Bound states of a network with nine attractive vertices and two leads

The wires are AB, BC, FG, FH of length 1; AD, BE, CE, DG, EF, HI, IJ, JK of length 2. Half-infinite leads start at C and K. A continuous ψ has the energy ∫ψ′² + Σαψ(vertex)², with α = −3/2 at G, J and K; α = −1 at B, C and H; α = −1/2 at A, D and I; α = 0 at E and F. Count the levels λ = −κ² below the continuum, and bound them.

Bounds on λ and κ are rounded outwards (lower ones down, upper ones up), and for the supersolution κ coth κℓ is rounded down and κ/sinh κℓ up. Percentages and factors come from the printed bounds, and are rounded up.

For given vertex values, named after the vertices, the least energy is approached with ψ linear on the wires and nearly constant on the leads:

A² + 3B²/2 + C²/2 + D²/2 + 3E²/2 + 5F²/2 + H²/2 + I²/2 − J²/2 − K² − 2AB − AD − 2BC − BE − CE − DG − EF − 2FG − 2FH − HI − IJ − JK
= −(K + J/2)² − (1/4)(J + 2I)² + (3/2)(I − H/3)² + (1/3)(H − 3F)² + (A − B − D/2)² + (1/2)(C − 2B − E)² − (3/2)(B + D/3 + E)² + (5/12)(D + 6E/5 − 6G/5)² + (19/10)(E − 5F/19 + 6G/19)² − (12/19)(F + 4G/3)² + (1/3)G².

With four negative squares, there are exactly four negative levels.

Cutting every wire at its midpoint lowers all levels, and forcing ψ = 0 at a vertex's neighbours raises the lowest. Either way, each attractive vertex is left at the centre of a star, whose κ solves one equation.

vertex | cut star | pinned star
A | κ[tanh(κ/2) + tanh(κ)] = 1/2, κ ≤ 0.602 | unbound: Σ1/ℓ = 3/2 ≥ 1/2
B | κ[2 tanh(κ/2) + tanh(κ)] = 1, κ ≤ 0.745 | unbound: Σ1/ℓ = 5/2 ≥ 1
C | κ[1 + tanh(κ/2) + tanh(κ)] = 1, κ ≤ 0.562 | unbound: Σ1/ℓ = 3/2 ≥ 1
D, I | κ[2 tanh(κ)] = 1/2, κ ≤ 0.522 | unbound: Σ1/ℓ = 1 ≥ 1/2
G | κ[tanh(κ/2) + tanh(κ)] = 3/2, κ ≤ 1.133 | unbound: Σ1/ℓ = 3/2 ≥ 3/2
H | κ[tanh(κ/2) + tanh(κ)] = 1, κ ≤ 0.888 | unbound: Σ1/ℓ = 3/2 ≥ 1
J | κ[2 tanh(κ)] = 3/2, κ ≤ 0.991 | κ[2 coth(2κ)] = 3/2, κ ≥ 0.643
K | κ[1 + tanh(κ)] = 3/2, κ ≤ 0.88 | κ[1 + coth(2κ)] = 3/2, κ ≥ 0.705

So −1.29 ≤ λ₁ ≤ −0.497.

For given vertex values, the least energy plus κ²∫ψ² is a quadratic form. Its matrix Q has the diagonal α + κ×(leads) + Σκ coth κℓ and the off-diagonals −κ/sinh κℓ. At κ = 0.89, (κ coth κℓ, κ/sinh κℓ) is (1.251, 0.880) for ℓ = 1; (0.942, 0.309) for ℓ = 2. Rounded down and applied to (1, 1, 1, 1, 1, 2, 3, 4, 6, 21, 20), Q gives

A: 1.693×1 − 0.880×1 − 0.309×1 = 0.504
B: 2.444×1 − 0.880×(1 + 1) − 0.309×1 = 0.375
C: 2.083×1 − 0.880×1 − 0.309×1 = 0.894
D: 1.384×1 − 0.309×(1 + 3) = 0.148
E: 2.826×1 − 0.309×(1 + 1 + 2) = 1.59
F: 3.444×2 − 0.309×1 − 0.880×(3 + 4) = 0.419
G: 0.693×3 − 0.309×1 − 0.880×2 = 0.01
H: 1.193×4 − 0.880×2 − 0.309×6 = 1.158
I: 1.384×6 − 0.309×(4 + 21) = 0.579
J: 0.384×21 − 0.309×(6 + 20) = 0.03
K: 0.332×20 − 0.309×21 = 0.151

Such a positive vector with no negative row (a supersolution) makes Q positive semidefinite, so λ₁ ≥ −0.7921. In general Q has one negative pivot for each level below −κ². Take the pivots from A to K.

At κ = 0.885 they are 1.69, 1.97, 1.68, 1.30, 2.64, 3.40, 0.383, 0.822, 1.26, 0.299, 0.00063, and at 0.884 the negative one is K's −0.0040, so −0.7833 ≤ λ₁ ≤ −0.7814.
At κ = 0.747 they are 1.51, 1.63, 1.24, 1.03, 2.15, 3.13, 0.114, 0.111, 0.033, −3.65, 0.107, and at 0.746 the negative ones are I's −0.14 and K's −0.046, so −0.5581 ≤ λ₂ ≤ −0.5565.
At κ = 0.517 they are 1.25, 1.11, 0.448, 0.429, −0.381, 3.31, 0.737, 0.467, 0.454, −0.557, 0.0017, and at 0.516 the negative ones are E's −0.43, J's −0.57 and K's −0.0064, so −0.2673 ≤ λ₃ ≤ −0.2662.
At κ = 0.481 they are 1.22, 1.04, 0.311, 0.211, −4.99, 2.83, −0.079, 1.31, 0.650, −0.494, 0.0014, and at 0.48 the negative ones are E's −5.4, G's −0.085, J's −0.50 and K's −0.0037, so −0.23137 ≤ λ₄ ≤ −0.23040.

Against those upper bounds, κ² of the deepest cut stars overstates the binding energies by at most 65%, 77%, a factor of 3.0 and a factor of 3.4, and the supersolution, with κ set just above the numerical ground state's, overstates the first by at most 1.4%.

With R the inverse of the zero-energy form's matrix, changing one α by −1/Rᵥᵥ makes that form singular, and a level passes through zero.

vertex | α | Rᵥᵥ | the count becomes
A | −1/2 | 4 | 5 for α < −3/4
B | −1 | −1/4 | 3 for α ≥ 3
C | −1 | 7/4 | 5 for α < −11/7 ≈ −1.57
D | −1/2 | 15 | 5 for α < −17/30 ≈ −0.567
E | 0 | 7/4 | 5 for α < −4/7 ≈ −0.571
F | 0 | 15/4 | 5 for α < −4/15 ≈ −0.267
G | −3/2 | 3 | 5 for α < −11/6 ≈ −1.83
H | −1 | 147/4 | 5 for α < −151/147 ≈ −1.03
I | −1/2 | 19/4 | 5 for α < −27/38 ≈ −0.711
J | −3/2 | 15 | 5 for α < −47/30 ≈ −1.57
K | −3/2 | 11/4 | 5 for α < −41/22 ≈ −1.86